Counting the vibrational levels of ³¹P–⁸⁴Kr

Let ρ = r/(4.3 Å) > 0 be the scaled separation in ³¹P–⁸⁴Kr, and u = 1/ρ. Without rotation, in cm⁻¹,

H = −B d²/dρ² + V, B = 0.04031, V = −32u⁶ − 377u⁸ + 303u¹⁰.

B belongs to the reduced mass 22.62 daltons. V was fitted to counterpoise-corrected CCSD(T) energies in a diffuse triple-zeta basis from 3.8 to 8.8 Å (rms error 1% of the depth), so its coefficients are not the true long-range constants. The rounded numbers define H, whose continuum starts at 0.

Bound the number N of negative eigenvalues, and the scattering length of this model. All claims are about this model, not about experiment.

Bounds on the scattering length, and figures marked "at least" or "at most", are rounded outwards (lower ones down, upper ones up).

The substitution ψ(ρ) = ρφ(u) turns ⟨H⟩/B into ∫(φ′² + qφ²)du, where bound states have φ(0) = 0, and

q = V/(Bu⁴) ≈ −793.8u² − 9353u⁴ + 7517u⁶.

The long tail is now a finite well, since q ≥ 0 beyond u ≈ 1.15065. Bargmann's bound is the integral of u|q| over that well, about 347.89 + 3617.7 − 2887.22 = 1078.37, so N ≤ 1078.

The curve Au¹⁰ − Cu⁶ is solvable at zero energy, by u·exp(−√(A/B)u⁴/4) times Laguerre polynomials, and gains a level each time C/√(AB) passes 5, 13, 21, …. It lies under V for A = 110 and C = 216.2, as 184.2 − 377u² + 193u⁴ ≥ 0. Then C/√(AB) = 102.67, so N ≤ 13.

By Sturm's oscillation theorem, N is the number of nodes of the solution of φ″ = qφ that decays into the repulsive wall; it need not vanish at u = 0. Enclose q between staircases and integrate from a point beyond which q ≥ 0. The higher staircase, started with φ = 0, raises H and can only lose nodes. The lower one, started with φ′ = 0, can only gain them. On 6 steps of 0.2, with the phase 0.2√(−q) of each step in units of π:

u | q at most | phase | nodes so far | q at least | phase | nodes so far
1.2 to 1 | 1910 | – | 0 | −2630 | 3.26 | 3
1 to 0.8 | −2360 | 3.09 | 3 | −2820 | 3.38 | 7
0.8 to 0.6 | −1140 | 2.15 | 5 | −2370 | 3.10 | 10
0.6 to 0.4 | −330 | 1.16 | 6 | −1150 | 2.16 | 12
0.4 to 0.2 | −40 | 0.40 | 7 | −340 | 1.17 | 13
0.2 to 0 | 0 | – | 7 | −50 | 0.45 | 13

These staircases give 7 ≤ N ≤ 13. Once the two counts agree, no level crosses zero between the staircases, and the scattering length −4.3φ′(0)/φ(0) Å lies between theirs. Starting from u = 1.3:

steps | N | scattering length (Å) | time
16 | 9 to 11 | no bound | 20 ms
64 | 10 to 11 | no bound | 80 ms
256 | 10 | [−20, 4] | 10 ms
1024 | 10 | [−5.9, −1.2] | 50 ms
4096 | 10 | [−3.9, −2.7] | 200 ms
16384 | 10 | [−3.46, −3.17] | 800 ms
65536 | 10 | [−3.349, −3.277] | 3.2 s

So ³¹P–⁸⁴Kr has exactly 10 vibrational levels in this model. Bargmann's integral is 108 times that, and the solvable curve has 3 too many. The semiclassical count, the integer part of ∫√(−q)du/π + 3/8 = 10.811, is right. Gribakin and Flambaum's estimate of the length is 10.9099(1 − tan 10.3114313π) = −5.30 Å, which is too low by at least 1.9 Å. Some other isotopes, with 65536 steps:

pair | B | semiclassical | N | scattering length (Å)
³¹P–⁸²Kr | 0.04056 | 10.78 | 10 | [−0.352, −0.297]
³¹P–⁸⁶Kr | 0.04004 | 10.85 | 10 | [−7.89, −7.78]

Gaps and ratios use the printed bounds unless stated. Intermediate decimals and uncertified values are each rounded from full precision.